The best shape of cluster for the attractive Hubbard model on the star lattice at n = 2/3

Spin-½ electrons move on an infinite two-dimensional lattice with sites A, B, C, D, E and F in each cell. Each cell's bonds, with the far end's cell offset in brackets, are of two types:
  α (in triangles): A–B, A–C, B–C, D–E, D–F, E–F, with t = 1
  β (between triangles): A–D, E–B(1,0), F–C(0,1), with t = 0.5
Each site has three bonds.

  H = −Σ_bonds t T_ij + Σ_sites U d_i,

with T_ij = Σ_σ (c†_iσ c_jσ + h.c.), n_i = n_i↑ + n_i↓ and d_i = n_i↑ n_i↓. Here U = −4. There are n = 2/3 electrons per site, or 4 per cell, and e is the ground-state energy per site.

Which of these clusters of five sites gives the highest lower bound on e? Sites are named by position, so B10 is site B of cell (1,0).
  (a) A00 B00 D00 F00 C01
  (b) A00 D00 E00 F00 C01
  (c) A00 B00 C00 D00 E00

Bounds are rounded outwards (lower ones down, upper ones up). Gaps come from the printed numbers.

Averaging a ground state over the lattice's symmetries keeps its energy and gives equivalent terms equal means. All sites are equivalent. So if a cluster operator h has the same total coefficient, for each type of term, as one cell of H − μ Σ n_i, then 6e − 4μ = ⟨h⟩, which is at least the lowest level λ of h over all sectors of particle number and Sᶻ. Each bound has its own best μ, and a cluster's means refer to a mixture of the lowest states of h with the right density. A cell has six α bonds and three β bonds, so with the sites numbered as listed, equal weights are:
cluster | bonds | shape | weight of a bond (α, β) | of a site
(a) | α 12 34, β 13 45 | path | 3, 3/2 | 6/5
(b) | α 23 24 34, β 12 45 | triangle, two dangling sites | 2, 3/2 | 6/5
(c) | α 12 13 23 45, β 14 | triangle, two dangling sites | 3/2, 3 | 6/5

Upper bounds come from trial states. Uncorrelated sites, filled at random so as to minimize just the on-site terms, have energy −4/3. A BCS state (on-site pair amplitudes up to 0.30) gives e ≤ −1.8650. Separate strips holding 8/9 of the bonds, in matrix-product states of bond dimension 20, give e ≤ −2.0179. A gap is the distance from a lower bound to −2.0179, relative to the energy −4/3 + 2.0179 ≈ 0.6846 gained over the uncorrelated sites.

Each bound is at its best μ. N lists the particle numbers in one optimal mixture, with uncertified probabilities.
cluster | equal weights | optimized weights | gap | N | seconds
(a) | −2.4969 | −2.2184 | 29% | 2 (0.25), 3 (0.16), 4 (0.59) | 0.1
(b) | −2.2427 | −2.0512 | 4.9% | 2 (0.33), 4 (0.67) | 0.2
(c) | −2.1396 | −2.0682 | 7.3% | 2 (0.296), 3 (0.077), 4 (0.625), others (0.002) | 0.2

Cluster (b) is best after optimization, while with equal weights (c) is best. Here a cluster with more bonds always gives the better optimized bound. Reweighting helps (a) most, by 0.2785.

The weights of (a), at μ = −3.22, round to
  h = −1.91 T_12 − 4.09 T_34 − 1.12 T_13 − 0.38 T_45 − 6.65 d_1 − 0.86 d_2 − 10.04 d_3 − 6.53 d_4 + 0.08 d_5 + 4.56 n_1 + 1.52 n_2 + 7.54 n_3 + 5.69 n_4 + 0.01 n_5.
With 0, 1, 2, … electrons the lowest levels are about 0.00, −0.03, −0.436, −0.434, −0.427, −0.34, −0.22, 2.84, 4.51, 11.93, 14.64. The proved minimum gives e ≥ [−0.4360 − 3.22 × 4]/6 ≥ −2.2194. A separate certificate, not shown, has less rounded coefficients, and its own minimum over all particle numbers gives −2.2184.

The weights of (c), at μ = −2.13, round to
  h = −5.34(T_12 + T_13)/2 − 0.66 T_23 − 1.5 T_14 − 15.54 d_1 − 8.55(d_2 + d_3)/2 + 0.09 d_4 + 8.77 n_1 + 3.96(n_2 + n_3)/2 + 0.05 n_4.
The levels are about 0.00, −0.77, −3.893, −3.893, −3.893, −3.887, −3.881, −3.65, −3.65, 0.81, 1.56. The proved minimum gives e ≥ [−3.8931 − 2.13 × 4]/6 ≥ −2.0689. A separate certificate with less rounded coefficients gives −2.0682.

For (b), at μ = −2.12, h is the sum over rows of the coefficient times the average of the operators.
operators | equal share | mean at equal shares (uncertified) | optimized coefficient, rounded
T_ij on α bonds, total −6:
  T_23, T_34 | 2/3 | 1.23 | −2.8
  T_24 | 1/3 | 1.23 | −3.2
d_i, total −24:
  d_1, d_5 | 2/5 | 0.32 | −0.04
  d_2, d_4 | 2/5 | 0.18 | −21.47
  d_3 | 1/5 | 0.17 | −2.49
n_i, total 12.72:
  n_1, n_5 | 2/5 | 0.66 | 0.2
  n_2, n_4 | 2/5 | 0.68 | 11.78
  n_3 | 1/5 | 0.65 | 0.74
The terms that leave no choice add −1.5(T_12 + T_45)/2.
The levels are about 0.00, −0.71, −3.824, −3.817, −3.829, −3.75, −3.76, −3.09, −2.86, 1.08, 1.44. The proved minimum gives e ≥ [−3.8287 − 2.12 × 4]/6 ≥ −2.0515. A separate certificate with less rounded coefficients gives −2.0512. Equal weights let ⟨d_1⟩ exceed ⟨d_3⟩ by 0.15, and the optimum brings both to about 0.22.

The gap 0.0333 of (b) splits among the terms of H by the difference of their uncertified means:
term | coefficient per site | mean in the bound | in the best trial state | part of the gap
T_ij on α bonds | −1 | 1.0829 | 1.1030 | −0.020
T_ij on β bonds | −0.25 | 0.4120 | 0.1462 | 0.066
d_i | −4 | 0.2163 | 0.2196 | −0.013

Two shapes can share H, each adding its own λ. Pairing (b) with (a) or (c) gains nothing at this precision.

Result: −2.0512 ≤ e ≤ −2.0179, a gap of 4.9%. The lower bound comes from the separate certificate for cluster (b). The best mean-field energy found, −1.8650, is too high by 0.1529 to 0.1862.

With U tripled, the optimized bounds become (a) −4.4228, (b) −4.2642 and (c) −4.2708, so the lead is unchanged.